A particle in a polyiamond of 31 triangles

·· ▼A ▲B ▼C ▲D ▼E ▲F ·· ··
▼G ▲H ▼I ▲J ▼K ▲L ▼M ▲N ··
▲O ▼P ▲Q ▼R ▲S ▼T ▲U ▼V ▲W
·· ▲X ▼Y ▲Z ▼a ▲b ▼c ▲d ··
·· ·· ·· ·· ·· ▼e ·· ·· ··

These equilateral triangles of side 1 are joined along their common edges. Bound the lowest eigenvalue λ₁ of the continuum −∇² with hard walls. How fast do the bounds converge?

Bounds are rounded outwards (lower ones down, upper ones up), and the tabulated levels μ are rounded down. Gaps and errors come from the printed numbers.

The area is 31√3/4, so Faber–Krahn gives λ₁ ≥ 1.353. Along the three lattice directions, chord lengths ℓ are at most (5, 5, 4) in R and S; (5, 4, 4) in J, T and a; (4, 4, 4) in K and L. Each chord costs at least π²/ℓ², |∇ψ|² is 2/3 of the three squared derivatives' sum, and no triangle, listed or not, has a smaller Σ1/ℓ² than the first, so λ₁ ≥ (2π²/3)(1/25 + 1/25 + 1/16) ≥ 0.9376.

Crouzeix–Raviart functions are linear on each triangle and match only at edge midpoints. Their lowest level μ obeys μu = 16u − 4s, where s sums u over the other edges of an edge's two triangles. By Collatz–Wielandt, the largest s/u for any positive u on the 37 inner edges bounds μ from below:

edge | u | s | s/u ≤
AB | 24 | 32 + 54 = 86 | 3.584
BC | 32 | 24 + 54 + 36 = 114 | 3.563
BI | 54 | 24 + 32 + 59 + 82 = 197 | 3.649
CD | 36 | 32 + 33 + 67 = 132 | 3.667
DE | 33 | 36 + 67 + 18 = 121 | 3.667
DK | 67 | 36 + 33 + 91 + 86 = 246 | 3.672
EF | 18 | 33 + 33 = 66 | 3.667
FM | 33 | 18 + 67 + 36 = 121 | 3.667
GH | 30 | 59 + 49 = 108 | 3.600
HI | 59 | 54 + 30 + 49 + 82 = 215 | 3.645
HP | 49 | 30 + 59 + 30 + 60 = 179 | 3.654
IJ | 82 | 54 + 59 + 91 + 97 = 301 | 3.671
JK | 91 | 67 + 82 + 97 + 86 = 332 | 3.649
JR | 97 | 82 + 91 + 85 + 98 = 356 | 3.671
KL | 86 | 67 + 91 + 67 + 90 = 315 | 3.663
LM | 67 | 33 + 86 + 90 + 36 = 245 | 3.657
LT | 90 | 86 + 67 + 96 + 81 = 330 | 3.667
MN | 36 | 33 + 67 + 31 = 131 | 3.639
NV | 31 | 36 + 53 + 23 = 112 | 3.613
OP | 30 | 49 + 60 = 109 | 3.634
PQ | 60 | 49 + 30 + 85 + 56 = 220 | 3.667
QR | 85 | 97 + 60 + 56 + 98 = 311 | 3.659
QY | 56 | 60 + 85 + 25 + 35 = 205 | 3.661
RS | 98 | 97 + 85 + 96 + 81 = 359 | 3.664
ST | 96 | 90 + 98 + 81 + 81 = 350 | 3.646
Sa | 81 | 98 + 96 + 47 + 56 = 297 | 3.667
TU | 81 | 90 + 96 + 53 + 58 = 297 | 3.667
UV | 53 | 31 + 81 + 58 + 23 = 193 | 3.642
Uc | 58 | 81 + 53 + 47 + 29 = 210 | 3.621
VW | 23 | 31 + 53 = 84 | 3.653
XY | 25 | 56 + 35 = 91 | 3.640
YZ | 35 | 56 + 25 + 47 = 128 | 3.658
Za | 47 | 81 + 35 + 56 = 172 | 3.660
ab | 56 | 81 + 47 + 47 + 29 = 204 | 3.643
bc | 47 | 58 + 56 + 29 + 29 = 172 | 3.660
be | 29 | 56 + 47 = 103 | 3.552
cd | 29 | 58 + 47 = 105 | 3.621

So μ ≥ 16 − 4×246/67 = 88/67, from DK. Liu's bound 1/λ₁ ≤ 1/μ + (0.1893h)² allows for what such functions miss on triangles of side h. With h = 1 it gives λ₁ ≥ 1.254. From above, take a continuous piecewise linear ψ with these values on the lattice with h = 1/2, where dots lie on the wall:

     ·   ·   ·   ·   ·   ·   ·
       ·   2   4   5   5   4   ·
 ·   ·   ·   6   9  10   9   5   ·
   ·   2   6  11  13  13  10   5   ·
     ·   5  10  14  15  13   9   4   ·
   ·   2   6  11  14  14  11   6   2   ·
 ·   ·   ·   6  10  11  10   6   ·   ·   ·
       ·   2   4   6   6   5   2   ·
     ·   ·   ·   ·   ·   2   ·   ·   ·
                       ·   ·
                         ·

With Σψ² = 3077 and Σψψ′ = 8290 over neighbouring pairs, λ₁ ≤ 32(9231 − 8290)/(9231 + 8290) ≤ 1.719. On finer meshes, the same two methods give:

h | edges | μ | lower | upper | gap/upper | time
1/2 | 167 | 1.5140 | 1.4937 | 1.7086 | 13% | 20 ms
1/4 | 706 | 1.564227 | 1.55876 | 1.63574 | 4.7% | 30 ms
1/8 | 2900 | 1.583494 | 1.58209 | 1.61120 | 1.8% | 80 ms
1/16 | 11752 | 1.591146 | 1.59079 | 1.60227 | 0.72% | 1.2 s (also bounding λ₂ to λ₅)

Given λ₂ ≥ 3.81 from the last mesh, Lehmann–Goerisch with 2605 quartic functions narrows this to 1.596473 ≤ λ₁ ≤ 1.596517.

Against λ₁ ≈ 1.59650, halving h divides the lower bound's error by 2.72, 2.62 and 2.52 in turn, and the upper bound's by 2.86, 2.67 and 2.55. The widest corners are 300°, where ψ grows as r^(3/5), so the factor should tend to 2^(6/5) = 2.30 rather than 4.